The equation of state of the two-orbital Hubbard model on the honeycomb lattice

Spin-½ electrons move on an infinite two-dimensional lattice with sites A and B in each cell. Each site i also has a second orbital, labelled i′. Each cell's bonds, with the far end's cell offset in brackets, are A–B, B–A(1,0), B–A(0,1). Each site has three bonds.

  H = Σ_bonds [−t T_ij − t′ T_i′j′] + Σ_sites [U d_i + U₂ d_i′ + U′ n_i n_i′],

with T_ij = Σ_σ (c†_iσ c_jσ + h.c.), n_i = n_i↑ + n_i↓ and d_i = n_i↑ n_i↓. Here t = 1, t′ = 0.5, U = 4, U₂ = 4 and U′ = 4. Let e(n) be the ground-state energy per site at n electrons per site. What do bounds on it prove about the chemical potential, the charge gap at n = 2 and phase separation?

Bounds are rounded outwards (lower ones down, upper ones up), and the lines' intercepts down; a tiny safety margin can shift even round values. Percentages come from the printed numbers.

Lower bounds come from Anderson's argument. In a symmetry-averaged state equivalent terms have equal means, so one cell of H − μ Σ (n_i + n_i′) has the same mean as any cluster operator h with the same total coefficient for each type of term. That mean is at least the lowest level of h over all particle numbers. All sites are equivalent. The coefficients are optimized on the sites A00 B00, and then on A00 B00 A01 A10, there with T_ij and S_i·S_j allowed on further pairs (S_i the spin at i), in 9 s a point. Sites are named by position, so B10 is site B of cell (1,0). Upper bounds are from mean-field states or strips in matrix-product states of bond dimension up to 64. The gap between the two is given relative to the energy that the upper bound gains over uncorrelated sites, filled at random so as to minimize just the on-site terms.

At n = 2, with sites numbered from 1 as listed, the coefficients on two sites, at μ = 3.91, round to
  h = −3 T_12 − 1.5 T_1′2′ + 8(d_1 + d_2)/2 + 8(d_1′ + d_2′)/2 + 8(n_1 n_1′ + n_2 n_2′)/2 − 7.82(n_1 + n_2)/2 − 7.82(n_1′ + n_2′)/2.
With 0, 1, 2, … electrons the lowest levels are about 0.00, −6.91, −12.14, −14.051, −14.063, −9.87, −3.78, 5.63, 16.72. The proved minimum gives e ≥ [−14.0626 + 3.91 × 4]/2 ≥ 0.788.

The table's other lower bounds, including all those on 4 sites, come from separate certificates that are not shown. Unless stated otherwise, what follows uses the better lower bound in each row. Each certificate holds at every density, as a line of slope μ below e(n).
n | lower bound, 2 sites | lower bound, 4 sites | upper bound | uncorrelated sites | gap | the better bound's line
1/4 | −0.751 | −0.751 | −0.579 | 0 | 30% | −0.001 − 3n
1/2 | −1.501 | −1.323 | −0.842 | 0 | 57% | −1.145 − 0.356n
1 | −2.163 | −1.198 | −0.673 | 0 | 78% | −2.487 + 1.289n
3/2 | −1.161 | 0.082 | 0.759 | 2.000 | 55% | −5.297 + 3.586n
2 | 0.788 | 2.499 | 3.145 | 4.000 | 76% | −9.493 + 5.996n
5/2 | 4.839 | 6.082 | 6.759 | 8.000 | 55% | −15.131 + 8.485n
3 | 9.837 | 10.802 | 11.322 | 12.000 | 77% | −20.932 + 10.578n
13/4 | 13.168 | 13.644 | 14.109 | 15.000 | 52% | −25.477 + 12.037n
7/2 | 16.499 | 16.677 | 17.154 | 18.000 | 56% | −28.575 + 12.929n
Exactly, e(0) = 0 and e(4) = 24.

Since e is convex, its slopes on either side of n lie between those of any chords to a lower and a higher density. The best chords give:
  n = 1/4: μ ≥ (−0.751 − 0)/0.25 ≥ −3.01 and μ ≤ (−0.842 + 0.751)/0.25 ≤ −0.36
  n = 1/2: μ ≥ (−1.323 − 0)/0.5 ≥ −2.65 and μ ≤ (−0.673 + 1.323)/0.5 ≤ 1.30
  n = 1: μ ≥ (−1.198 + 0.842)/0.5 ≥ −0.72 and μ ≤ (0.759 + 1.198)/0.5 ≤ 3.92
  n = 3/2: μ ≥ (0.082 + 0.673)/0.5 ≥ 1.51 and μ ≤ (3.145 − 0.082)/0.5 ≤ 6.13
  n = 2: μ ≥ (2.499 − 0.759)/0.5 ≥ 3.48 and μ ≤ (6.759 − 2.499)/0.5 ≤ 8.52
  n = 5/2: μ ≥ (6.082 − 3.145)/0.5 ≥ 5.87 and μ ≤ (11.322 − 6.082)/0.5 ≤ 10.48
  n = 3: μ ≥ (10.802 − 6.759)/0.5 ≥ 8.08 and μ ≤ (17.154 − 10.802)/0.5 ≤ 12.71
  n = 13/4: μ ≥ (13.644 − 11.322)/0.25 ≥ 9.28 and μ ≤ (24 − 13.644)/0.75 ≤ 13.81
  n = 7/2: μ ≥ (16.677 − 11.322)/0.5 ≥ 10.71 and μ ≤ (24 − 16.677)/0.5 ≤ 14.65
The charge gap at n = 2, the jump of the slope, is at most 8.52 − 3.48 = 5.04. Chords cannot show that it is positive.

If two densities coexist, e is linear between them. That rules out these pairs, and any that enclose them:
  0 and 1: mixed with weights 3/4 and 1/4, they have energy at least −0.300, but e(1/4) ≤ −0.579;
  1/2 and 3/2: mixed with weights 1/2 and 1/2, they have energy at least −0.621, but e(1) ≤ −0.673;
  1 and 5/2: mixed with weights 1/3 and 2/3, they have energy at least 3.655, but e(2) ≤ 3.145;
  3/2 and 3: mixed with weights 2/3 and 1/3, they have energy at least 3.655, but e(2) ≤ 3.145;
  2 and 13/4: mixed with weights 3/5 and 2/5, they have energy at least 6.957, but e(5/2) ≤ 6.759;
  5/2 and 7/2: mixed with weights 1/2 and 1/2, they have energy at least 11.379, but e(3) ≤ 11.322;
  3 and 4: mixed with weights 1/2 and 1/2, they have energy at least 17.401, but e(7/2) ≤ 17.154.

At a given μ the density minimizes e − μn. A line a + sn and a trial value Φ of e − μn then require a + (s − μ)n ≤ Φ.
  At μ = 0 the state with n = 1/2 reaches −0.842, so n ≥ (−0.842 + 0.001)/(−3) ≥ 0.28 and n ≤ (−0.842 + 5.297)/3.586 ≤ 1.25.
  At μ = 3.5 the state with n = 3/2 reaches −4.491, so n ≥ (−4.491 + 2.487)/(1.289 − 3.5) ≥ 0.90 and n ≤ (−4.491 + 9.493)/(5.996 − 3.5) ≤ 2.01.
  At μ = 6.5 the state with n = 2 reaches −9.855, so n ≥ (−9.855 + 5.297)/(3.586 − 6.5) ≥ 1.56 and n ≤ (−9.855 + 15.131)/(8.485 − 6.5) ≤ 2.66.
  At μ = 9.5 the state with n = 3 reaches −17.178, so n ≥ (−17.178 + 9.493)/(5.996 − 9.5) ≥ 2.19 and n ≤ (−17.178 + 25.477)/(12.037 − 9.5) ≤ 3.28.